One electron on the bare nuclei of C₃H₃Cl (SMILES CC#CCl)

The 7 nuclei of C₃H₃Cl are fixed by this idealized Z-matrix, in bohr and degrees:
C1
C2 C1 2.75
C3 C2 2.25 C1 180
Cl4 C3 3.35 C2 180
H5 C1 2.05 C2 111
H6 C1 2.05 C2 111 H5 −120
H7 C1 2.05 C2 111 H5 120
One nonrelativistic electron in ℝ³ has H = −½Δ − Σ Zᵢ/rᵢ in atomic units. We enclose the deepest levels of this ion, C₃H₃Cl³⁷⁺.

Bounds are rounded outwards (lower ones down, upper ones up). Percentages come from the printed numbers.

Near a nucleus Z, the other 6 attract by Φ + U₁ + U₂ + …, where the multipole Uₗ has the angular mean square (Mₗrˡ)²/(2l+1), so M₁ is the field. Its 1s level should be near e = −Z²/2 − Φ. Distances are shown rounded, but all sums use them unrounded.
Cl4: Φ = 6/8.35 + 6/5.6 + 6/3.35 + 3×1/9.28 ≈ 3.904, so e ≈ −148.404. The fields, 0.53 from C3, 0.19 from C2, 0.086 from C1, 0.012 from H5 and 2 more, combine to M₁ = 0.846; M₂ = 0.208 and M₃ = 0.055.

Cutting space into disjoint balls and their exterior, with Neumann conditions, lowers every level. For a nucleus alone in a ball of radius d, the slopes of hydrogen's regular s and p solutions at Zd give floors, in units of Z²: Cl (d = 0.9) has its first two levels above −0.501×289 and −0.126×289; C (d = 0.7) has no level under −0.522×36; H (d = 0.6) has no level under −2.557. In Cl4's ball the others attract by at most Σ Z/(distance − 0.9) ≈ 6/7.45 + 6/4.7 + 6/2.45 + 3×1/8.38, which rounds up to 4.9. The exterior's potential is harmonic, so it is lowest on some ball's surface. For each ball, here are that attraction, the floors under its first two levels, and the floor under the potential on its surface.
ball | others | first | second | surface
C1 | 8.8 | −27.6 | – | −17.4
C2 | 11.2 | −30.0 | – | −19.8
C3 | 12.3 | −31.1 | – | −20.9
Cl4 | 4.9 | −149.7 | −41.4 | −23.8
H5 (the worst H) | 9.8 | −12.4 | – | −11.5
So at most one level lies under ρ = −41.4, set by Cl4's second level, and the ground energy is at least −149.7, against −722 for the united atom. The balls tried give no ρ a full hartree above the 1s levels of C, so those aren't enclosed.

With that count, Temple's lower bound lies about σ²/(−41.4 − e) under the energy of a trial function with variance σ². A plain 1s has σ² ≈ M₁²/Z² + 9M₂²/2Z⁴ + 45M₃²/Z⁶. The factor 1 + Σ Uₗ(1/(lZ²) + r/((l+1)Z)), over l ≤ L, cancels those multipoles and gains about 9M₁²/4Z⁴ + 15M₂²/2Z⁶ + 525M₃²/8Z⁸.
Cl4: σ² ≈ 0.846²/289 + 0.208²/18560 + 0.055²/536390 ≈ 0.0025, and with every remainder bounded it is at most 0.0025, costing 0.0025/107 = 2.3×10⁻⁵. Polarizing gains 1.9×10⁻⁵ + 1.3×10⁻⁸ + 2.8×10⁻¹¹, and leaves σ² ≤ 2.5×10⁻⁶, 8.9×10⁻⁹, 2.8×10⁻⁹ for L = 1, 2, 3.

Temple's and Ritz's bounds take 90 ms of interval arithmetic. The table has the level's enclosure without polarization, its widths before rounding as L grows, and the best enclosure.
level | near | L=0 | widths at L=1, 2, 3 | best | width/Φ
1 | Cl4 | [−148.404195, −148.404170] | 2×10⁻⁸, 9×10⁻¹¹, 3×10⁻¹¹ | [−148.404190093, −148.404190092] | 3×10⁻⁸%

To more digits Cl4's e is in [−148.4041708, −148.4041707], so level 1 lies between 1.92×10⁻⁵ and 1.94×10⁻⁵ below it. The balls' −149.7 was 0.87% too low.